Sum-rule bounds on the Van Vleck susceptibility of nitrosyl chloride

Nitrosyl chloride, ClNO, lies in the yz plane, with z pointing from N to O and Cl on the +y side. It has Cl–N = 2.00 Å, N–O = 1.14 Å and ∠ClNO = 114°. Ĥ is the Coulomb Hamiltonian of 8 electrons (24 more are frozen) in 8 orbitals: 2a″² 3a″² 12a′² 13a′² of Hartree–Fock (RHF) in aug-cc-pVDZ, and the 4 virtual combinations spanning their coupled response to a magnetic field along z. Its rounded integrals define a finite-basis problem, not the continuum one. Energies are in Eh, with totals counted from E(RHF) = −588.726 Eh. The Fock levels are 2a″ −0.732 (58% on O), 3a″ −0.456, 12a′ −0.456, 13a′ −0.431 (57% on Cl), v₁ 0.041 (59% on N), v₂ 0.149, v₃ 0.507 and v₄ 0.738. Percentages are uncertified weights of orbitals on atoms and, below, of vectors in excitations i → a of the RHF determinant (only the largest are listed).

ψ is the lowest of 900 ¹A′ states (in Cs). An excited state n, at ω above it, has strength s = |⟨n|L_z|ψ⟩|², with the electrons' angular momentum taken about the centre of nuclear charge. Bound ξ_zz = ½Σs/ω in atomic units, from the sums m_k = Σsωᵏ, which are expectation values in ψ, and a sharp floor under ω. Bounds are rounded outwards. Widths are taken from the printed bounds; other table entries, intermediate steps and diagnostics use unrounded values.

L_z takes ψ into 864 excited ¹A″ states, as 42% 2a″ → v₄, 21% 13a′ → v₁ and 18% 3a″ → v₂. The lowest (91% 13a′ → v₁) has ω ≥ Δ = 0.157. Both ψ and Δ come from an untimed diagonalization, and are then verified. The sums are m₀ = 11.1908, m₁ = 8.11499, m₂ = 7.74288 and m₃ = 8.22970. Putting every ω at Δ gives Unsöld's ξ_zz ≤ ½m₀/Δ = 5.5954/0.157 ≈ 35.7. The mean is a₁ = m₁/m₀ = 0.72515, so by convexity ξ_zz ≥ 5.5954/0.72515 ≈ 7.71. With the variance b₁² = m₂/m₀ − a₁² ≈ 0.16606, the worst case is a 2×2 matrix with elements a₁, b₁ and a* that has one level at Δ. That needs a* = 0.157 + 0.16606/(0.72515 − 0.157) ≈ 0.4493, so ξ_zz ≤ 5.5954/(0.72515 − 0.16606/0.4493) ≈ 15.74. From m₃ the true element is a₂ ≈ 0.6820, and 5.5954/(0.72515 − 0.16606/0.6820) ≈ 11.6 is a lower bound again. In general the sums through m_2k fix k Lanczos steps, and ξ_zz = ½m₀/(a₁ − b₁²/(a₂ − b₂²/…)). As the derivatives of 1/ω alternate in sign, this is too low when cut off after a_k (Gauss), and too high when closed by the a* that puts a pole at Δ (Radau):
k | a_k | b_k | a* | ξ_zz ≥ | ≤ | width/middle
1 | 0.7251 | 0.4075 | 0.4493 | 7.71 | 15.74 | 68%
2 | 0.6820 | 0.3071 | 0.5622 | 11.6 | 14.0 | 19%
3 | 0.9374 | 0.5073 | 0.8429 | 12.73 | 13.54 | 6.2%
4 | 1.341 | 0.5556 | 0.7765 | 13.12 | 13.40 | 2.1%
5 | 1.534 | 0.9137 | 1.259 | 13.22 | 13.36 | 1.1%
6 | 1.627 | 0.8654 | 2.194 | 13.303 | 13.345 | 0.32%
7 | 2.590 | 0.9667 | 2.522 | 13.3355 | 13.3441 | 0.064%
8 | 3.474 | 1.287 | 1.896 | 13.3413 | 13.3438 | 0.019%

The 8 steps take 5 ms. At k = 2, Gauss puts the rounded strengths 5.30 at 0.296 and 5.89 at 1.112, and Radau 2.76 at 0.157, 4.15 at 0.623 and 4.29 at 1.190. The uncertified spectrum's main lines are 2.01 at 0.157 (91% 13a′ → v₁), 1.79 at 0.307 (89% 3a″ → v₂) and 2.08 at 0.690 (76% 12a′ → v₃). Radau's pole at Δ gives 63% of its bound, and the real level 48% of ξ_zz. The upper side has 25% of the unrounded slack.

For comparison, coupled Hartree–Fock with all electrons and all of aug-cc-pVDZ gives ξ_zz = 24.2 (uncertified).

Changing N–O from 1.14 Å, with new orbitals:
N–O | Δ | m₀ | a₁ | b₁ | ξ_zz at k = 1 | at k = 8
1.30 Å | 0.147 | 9.710 | 0.6173 | 0.355 | [7.86, 15.48] | [13.6127, 13.6192]
1.50 Å | 0.138 | 7.785 | 0.4999 | 0.292 | [7.78, 14.34] | [13.0312, 13.0411]
1.80 Å | 0.128 | 9.861 | 0.5665 | 0.285 | [8.70, 16.05] | [13.732, 13.755]

So ξ_zz is lower at 1.50 Å than at any other value shown.